How low can the energy of SiC go?

20 nonrelativistic electrons move in the continuum among 2 fixed point nuclei: one of charge 14 and one of charge 6. All Coulomb terms are included. E is the infimum of the ground-state energy, in hartrees, over all positions of the nuclei at which balls around them don't overlap, of radius 1.4 bohr for Si and 1 bohr for C. Bound it by hand.

Final and intermediate bounds are rounded outwards (lower ones down, upper ones up) unless marked ≈, with the constant K rounded down. Gaps come from the printed bounds.

1. The united atom. Drop every repulsion, and give a nucleus of charge Z the share Z/20 of the kinetic energy. The Hamiltonian becomes an average of bare atoms of charge 20, whose shells fill as 2, 8, 10:
E ≥ −200·(2 + 8/4 + 10/9) = −9200/9 ≥ −1023.

2. The nearest nucleus. The potential is linear in each nuclear charge, so at worst each is 0 or 14. By Baxter's inequality the whole potential energy is at least −Σ 29/dᵢ, where dᵢ is electron i's distance from the nearest nucleus. The kinetic energy at density ρ is at least K∫ρ^(5/3) (Lieb–Thirring), with K = 2.23 (Frank, Hundertmark, Jex and Nam), and Kρ^(5/3) − Wρ ≥ −cW₊^(5/2) with c = 0.4(0.6/K)^(3/2). Here c ≤ 0.0559. For W = 29/d − 29/0.33, ∫W₊^(5/2) ≤ 2·(5π²/4)·29^(5/2)·√0.33 ≤ 64200, so
E ≥ −0.0559·64200 − 20·29/0.33 ≥ −5347.

3. Neutral balls. By Lieb and Oxford, Σ 1/rᵢⱼ averages at least the Hartree energy D less 1.68∫ρ^(4/3). Since 1.68ρ^(4/3) ≤ 0.2ρ^(5/3) + 0.84²ρ/0.2, that costs 0.84²·20/0.2 = 70.56 and leaves K = 2.03, with c ≤ 0.0643. Replace D by its tangent at a set of spherical clouds, each of which screens one nucleus to W = Z(1 − r/R)²/r within a radius R that fits in its ball. By Newton's theorem the clouds' mutual energy cancels the nuclear repulsion. Each cloud's own energy is 2Z²/(3R), and ∫W^(5/2) = (2048π/693)Z^(5/2)√R.
Si, with R = 0.71: 2·14²/(3·0.71) + 0.0643·(2048π/693)·14^(5/2)·√0.71 ≤ 553.0
C, with R = 0.94: 2·6²/(3·0.94) + 0.0643·(2048π/693)·6^(5/2)·√0.94 ≤ 76.58
So E ≥ −553.0 − 76.58 − 70.56 ≥ −701.

4. Separate atoms as the trial state. For this bound, take the fillings 1s² 2p⁶ 2s² 3d⁴ and 1s² 2p⁴, which needn't be the atom's own. Average over determinants and drop exchange. By Newton's theorem each pair repels by at most ⟨1/r⟩ of its later member, so each subshell sees a point charge Z* and can be hydrogenic. Within a nodeless one there is a further factor 1 − C(4n, 2n)/16ⁿ, at most 5/8 for 1s, 0.73 for 2p and 0.78 for 3d. Some combination of hydrogenic 1s and 2s is orthogonal to the 1s already chosen, and serves as 2s with energy at most −Z*²/8.
Si 1s²: Z* = 14 − 5/16 = 13.6875, energy −2·13.6875²/2 ≤ −187.3
Si 2p⁶: Z* = 14 − 2 − 2.5·0.73 = 10.175, energy −6·10.175²/8 ≤ −77.6
Si 2s²: Z* = 14 − 8 − 0.5 = 5.5, energy −2·5.5²/8 ≤ −7.5
Si 3d⁴: Z* = 14 − 10 − 1.5·0.78 = 2.83, energy −4·2.83²/18 ≤ −1.7
C 1s²: Z* = 6 − 5/16 = 5.6875, energy −2·5.6875²/2 ≤ −32.34
C 2p⁴: Z* = 6 − 2 − 1.5·0.73 = 2.905, energy −4·2.905²/8 ≤ −4.21
Adding the atoms, E ≤ −274.1 − 36.55 ≤ −310.

Result: −701 ≤ E ≤ −310. Relative to the trial state's total binding, 310, the gaps are 230% (united atom), 1625% (Baxter and Lieb–Thirring) and 126% (neutral balls). Step 1 isn't extensive: for 4 copies of SiC the united atom gives −3200·(2 + 8/4 + 18/9 + 32/16 + 20/25) = −28160, below step 2's −21388.